Error bounds on the number of promoted electrons in OHCHCHCHCHCHO

C₅H₆O₂ is the planar all-trans zigzag OH–CH–CH–CH–CH–CH–O, numbered 1 to 7 in that order. Its chain bonds lie in the yz plane at ±30° to +y, with the even atoms towards +z, and all its angles are 120°, with the zigzag continued by the H on O1. It has O1–C2 = 1.34, C2–C3 = 1.35, C3–C4 = 1.45, C4–C5 = 1.36, C5–C6 = 1.46, C6–O7 = 1.22, O–H = 0.97 and C–H = 1.09 Å. Ĥ is the Coulomb Hamiltonian of 8 π electrons (44 more are frozen) in 7 orbitals: π₁² π₂² π₃² π₄² of Hartree–Fock (RHF) in cc-pVDZ, and the 3 virtual π combinations closest to the STO-3G space. Its rounded integrals define a finite-basis problem, not the continuum one. Energies are in mEh, with totals counted from E(RHF) = −342.532 Eh. The Fock levels are π₁ −600 (74% on O1), π₂ −521 (46% on O7), π₃ −435 (30% on C4), π₄ −309 (30% on C5), π₅ 155 (27% on C4), π₆ 297 (29% on C6) and π₇ 398 (27% each on C4 and C5). Percentages are uncertified weights of orbitals on atoms and, below, of vectors in excitations i → a of the RHF determinant (only the largest are listed).

ψ is the lowest of 490 ¹A′ states (in Cs), and A is the number of promoted electrons, the total occupation of the orbitals that RHF leaves empty. Operators are projected on these states. Atomic orbitals are the valence STO-3G functions, projected on the active orbitals and Löwdin-orthogonalized. Enclose ⟨A⟩ in ψ from the means E, a and standard deviations σ, Δ of Ĥ, A in trial states φ: the normalized Møller–Plesset wavefunctions through a given order. A sharp floor under the second level may be used. Bounds are rounded outwards. Widths are taken from the printed bounds; other table entries, intermediate steps and diagnostics use unrounded values.

As an exception, ratios quoted in the text come from the printed numbers. Bounds on sin θ are rounded up, and the worst-case cos θ down.

The one-electron matrix of A has the rounded eigenvalues 0 (×4), 1 (×3). Filling the unrounded ones from either end with 4 pairs gives A₋ = 0 ≤ A ≤ A₊ = 6. The determinant is an eigenstate of A, with Δ = 0, and its σ² = 243² is 7.5% π₂² → π₅ π₆, 5.9% π₄² → π₅² and 5.7% π₃ π₄ → π₅ π₆. The second ¹A′ level (17% π₄² → π₅²), rounded down, is β = 230. A verified Cholesky factorization of Ĥ − β plus a rank-one term proves that only ψ lies below it (this step needs the whole matrix, and is not timed below).

Write ψ = φ cos θ + χ sin θ, with χ ⊥ φ. Any admixture of levels above β adds to the spread of φ's energy, so (Temple, Eckart) tan θ ≤ σ/(β − E), which for order 1 is 107.9/(230 + 58.8): at worst, sin θ = 0.3500 and cos θ = 0.9367. If B ⪰ 0 has mean b in φ, Cauchy–Schwarz gives ⟨B⟩ ≥ ⟨ψ|B|φ⟩²/b ≥ (b cos θ − Δ sin θ)²/b for a positive bracket (Weinhold). Here a = 0.062 and Δ = 0.3472. For B = A the bracket is 0.062×0.9367 − 0.3472×0.3500 = −0.063, which adds nothing to A₋. For B = 6 − A the bracket is 5.938×0.9367 − 0.3472×0.3500 = 5.441, so ⟨A⟩ ≤ 6 − 5.441²/5.938 ≈ 1.02.

The same steps for each trial state, with the milliseconds taken to find it, give:
φ | dimension | ms | E | σ | a | Δ | sin θ ≤ | lower | upper
RHF | 1 | <0.1 | 0.0 | 243 | 0.000 | 0 | 0.727 | A₋ | 3.18
order 1 | 91 | 0.2 | −58.8 | 108 | 0.062 | 0.347 | 0.350 | A₋ | 1.02
order 2 | 420 | 0.3 | −70.9 | 58.1 | 0.124 | 0.484 | 0.190 | A₋ | 0.52
order 3 | 490 | 0.4 | −74.3 | 33.5 | 0.162 | 0.550 | 0.110 | 0.06 | 0.36
order 4 | 490 | 0.4 | −75.4 | 19.3 | 0.184 | 0.586 | 0.0632 | 0.11 | 0.29
order 6 | 490 | 0.5 | −75.8 | 6.03 | 0.202 | 0.615 | 0.0198 | 0.178 | 0.229
order 8 | 490 | 0.6 | −75.8 | 1.72 | 0.206 | 0.623 | 0.00562 | 0.199 | 0.214

Every other configuration has A ≥ 1, so the RHF determinant has a weight of at least 0.786 in ψ. The width at order 8 is 7.2% of 0.207, the distance from RHF's 0 to the uncertified true 0.207.

Diagonalization (uncertified) gives E₀ = −75.79 and ⟨A⟩ = 0.2069, and locates the slack. For some of the trial states, the table compares the bound on sin θ that an exact E₀ would allow with the true value, and then shows what the error χ is made of and how much it changes ⟨A⟩:
φ | E − E₀ | Eckart's √((E − E₀)/(β − E₀)) | true sin θ | χ | cosine of χ and (A − a)φ | linear term, sin 2θ ⟨χ, Aφ⟩ | ⟨A⟩ − a
order 1 | 17 | 0.24 | 0.17 | 67% doubles | 0.76 | 0.089 | 0.14
order 2 | 4.8 | 0.13 | 0.094 | 50% doubles | 0.73 | 0.066 | 0.083
order 3 | 1.5 | 0.070 | 0.051 | 44% doubles | 0.71 | 0.040 | 0.045
order 4 | 0.43 | 0.038 | 0.026 | 42% doubles | 0.70 | 0.022 | 0.023
order 6 | 0.037 | 0.011 | 0.0073 | 43% doubles | 0.55 | 0.0049 | 0.0051

At order 2, the bound on sin θ is 2.0 times the truth: it allows for an error only 306 above E₀, while the root-mean-square excitation is 620.

With order 8's sin θ ≤ 0.00562, other observables are bounded too:
observable | range | RHF | a | Δ | lower | upper
dipole moment μ_z, Σqz over all charges q, about the centre of nuclear charge (in D) | [−9.4, 11.1] | 2.989 | 2.575 | 3.25 | 2.538 | 2.613
O1–C4 spin correlation, the scalar product of the π spins on the two atoms | [−0.75, 0.25] | −0.0013 | 0.0028 | 0.107 | 0.0016 | 0.0041

Varying C6–O7, with new orbitals, order 8 gives:
C6–O7 | β − E | σ | sin θ ≤ | range | a | Δ | lower | upper
1.10 Å | 319 | 1.34 | 0.00420 | [0, 6] | 0.185 | 0.593 | 0.179 | 0.190
1.22 Å | 306 | 1.72 | 0.00562 | [0, 6] | 0.206 | 0.623 | 0.199 | 0.214
1.30 Å | 288 | 2.06 | 0.00715 | [0, 6] | 0.223 | 0.644 | 0.213 | 0.233
1.50 Å | 233 | 3.30 | 0.0142 | [0, 6] | 0.256 | 0.676 | 0.236 | 0.276